A moment bootstrap for the spinless t–V model on the staggered dimer ladder at n = 1/2

Spinless fermions move on an infinite one-dimensional lattice with sites A, B, C and D in each cell. Each cell's bonds, with the far end's cell offset in brackets, are of three types:
  α (strong legs): A–B, D–C(1), with t = 1, V = 3
  β (weak legs): C–D, B–A(1), with t = 0.5, V = 1.5
  γ (rungs): A–C, B–D, with t = 0.25, V = 0.75
Each site has three bonds.

  H = Σ_bonds [−t T_ij + V q_i q_j],

with T_ij = c†_i c_j + h.c. and q_i = n_i − ½. There are n = 1/2 fermions per site, or 2 per cell, and e is the ground-state energy per site. Which families of operators raise the lower bound on e most?

Bounds on e are rounded outwards (lower ones down, upper ones up), and a tiny safety margin can shift even round values. Gaps and percentages come from the rounded bounds.

For any operators O_a, the matrix ⟨O_a† O_b⟩ is positive semidefinite. The expectation values (moments) of a ground state averaged over the symmetries of H, particle–hole included, obey this. So the least energy of all symmetric moments that do, and that have the given density, is a lower bound, which a sum of squares certifies. Sites are named by position, so B1 is site B of cell 1. The equation of motion
  [c(A1), H] = −0.5 c(B0) − c(B1) − 0.25 c(C1) + 1.5 q(B0) c(A1) + 3 q(B1) c(A1) + 0.75 q(C1) c(A1)
suggests which O to try.

Positive density matrices on single bonds, kept throughout, give e ≥ −1.53126. At that optimum the amplitudes g = ⟨c†_i c_j⟩ around a site have Σg² = 3 × 0.500² ≈ 0.750, above Pauli's limit ⟨n⟩(1 − ⟨n⟩) = 0.500 × 0.500 ≈ 0.250. Operators are taken from windows: those of radius 0 to 8, counted in bonds, around the sites B0 A1 hold 2, 6, 10, 14, …, 30 and 34 sites. Taking as O every c_i and c†_i in the largest window gives −1.19427. With windows of radius 0, 1, 2, 3, 5 and 8 this bound is −1.53126, −1.22908, −1.20423, −1.19776, −1.19468 and −1.19427.

Upper bounds come from trial states. Uncorrelated sites, filled at random, have energy 0. A Hartree–Fock state (densities that differ by up to 0.53 on equivalent sites) gives e ≤ −0.90003. Matrix-product states of bond dimension 16 and 40 give e ≤ −0.92146 and −0.92151. A gap is the distance from a lower bound to −0.92151, relative to the energy 0.92151 gained over the uncorrelated sites.

Each round now tries every remaining family and keeps the best. One-site operators fill the window of radius 7, and the others that of radius 6, which has 36 bonds. Here a pair i, j is a bond; a triple i, j, k is any three connected sites; l is two bonds from i. Adjoints are included. The 6-site ρ is the density matrix of the sites A0 B0 D0 A1 B1 C1. A ground state also has ⟨[H, O]⟩ = 0, which is tried for number-conserving O of low degree whose equation needs no new moments. Trials above a size limit were skipped. Each entry is the rise of the rounded lower bound, in percent of the distance 0.27276 from −1.19427 to the upper bound, and 0 stands for anything under 0.05.
family | new moments at first | round 1 | round 2 | round 3 | round 4 | round 5
{n_i, c†_i c_j} | 172 | 89.9 | 5.4 | kept | kept | kept
c_i c_j | 68 | 0 | 0 | 0 | 0 | 0
q_i c_j | 209 | 90.6 | kept | kept | kept | kept
q_i q_j | 66 | 0 | 0 | 0 | 0 | 0
c†_i c_j c_k | 1119 | 0 | not tried | not tried | not tried | not tried
q_i q_j c_k | 1144 | 88.0 | not tried | not tried | not tried | not tried
c_i c_j c_k | 147 | 0 | 1.5 | 0.1 | 0 | 0
c†_i c_l | 213 | 0 | 0 | 1.4 | kept | kept
q_i c_l | 320 | 0 | 3.4 | 1.3 | 0.5 | kept
6-site ρ | 132 | 82.8 | 2.3 | 0.7 | 0.3 | 0.1
⟨[H, O]⟩ = 0 | 0 | no equations | 0 | 0.1 | 0 | 0.1
Once q_i c_j is in, the gain from q_i c_l grows from 0% to 3.4%. Once q_i c_j is in, the gain from c_i c_j c_k grows from 0% to 1.5%. Most of what {n_i, c†_i c_j} offered in round 1 is also supplied by q_i c_j. Most of what 6-site ρ offered in round 1 is also supplied by q_i c_j.

In the ladder each row adds to those above it. The last columns are some uncertified means at one optimum. Sums and limits use their unrounded values.
added | moments | largest matrix | seconds for this solve alone | lower bound | gap | T_ij on α | T_ij on β | q_i q_j on β | T_ij on γ | q_i q_j on γ | Σg² | Pauli's limit
bonds only | 6 | 2 | <0.1 | −1.53126 | 66% | 1.000 | 1.000 | −0.250 | 1.000 | −0.250 | 0.750 | 0.250
c_i | 36 | 34 | <0.1 | −1.19427 | 30% | 0.924 | 0.254 | −0.250 | 0.100 | −0.250 | 0.232 | 0.250
q_i c_j | 245 | 106 | 0.2 | −0.94703 | 2.8% | 0.842 | 0.166 | −0.109 | 0.053 | −0.101 | 0.185 | 0.250
{n_i, c†_i c_j} | 412 | 106 | 0.5 | −0.93221 | 1.2% | 0.831 | 0.197 | −0.095 | 0.081 | −0.081 | 0.184 | 0.250
c†_i c_l | 700 | 195 | 2 | −0.92835 | 0.74% | 0.845 | 0.173 | −0.089 | 0.072 | −0.076 | 0.187 | 0.250
q_i c_l | 1228 | 198 | 5 | −0.92690 | 0.58% | 0.854 | 0.161 | −0.087 | 0.064 | −0.073 | 0.190 | 0.250
⟨[H, O]⟩ = 0 | 1228 | 198 | 5 | −0.92662 | 0.55% | 0.867 | 0.153 | −0.082 | 0.060 | −0.068 | 0.195 | 0.250

From the bound −0.92662 after round 5, leaving out {n_i, c†_i c_j} costs 0.01021; c_i costs 0.00426; q_i c_j costs 0.00184; q_i c_l costs 0.00167; c†_i c_l costs 0.00149; ⟨[H, O]⟩ = 0 costs 0.00028.

The gap 0.00511 of the best bound splits among the terms of H by the difference of their uncertified means:
term | coefficient per site | mean in the bound | in the best trial state | part of the gap
T_ij on α bonds | −0.5 | 0.86741 | 0.90227 | −0.01743
q_i q_j on α bonds | 1.5 | −0.24032 | −0.24155 | −0.00185
T_ij on β bonds | −0.25 | 0.15288 | 0.13392 | 0.00474
q_i q_j on β bonds | 0.75 | −0.08169 | −0.06521 | 0.01236
T_ij on γ bonds | −0.125 | 0.06046 | 0.05260 | 0.00098
q_i q_j on γ bonds | 0.375 | −0.06768 | −0.05091 | 0.00629
These approximate parts add up to 0.00509.

Result: −0.92662 ≤ e ≤ −0.92151, a gap of 0.55%. The best mean-field energy found, −0.90003, is too high by 0.02148 to 0.02659.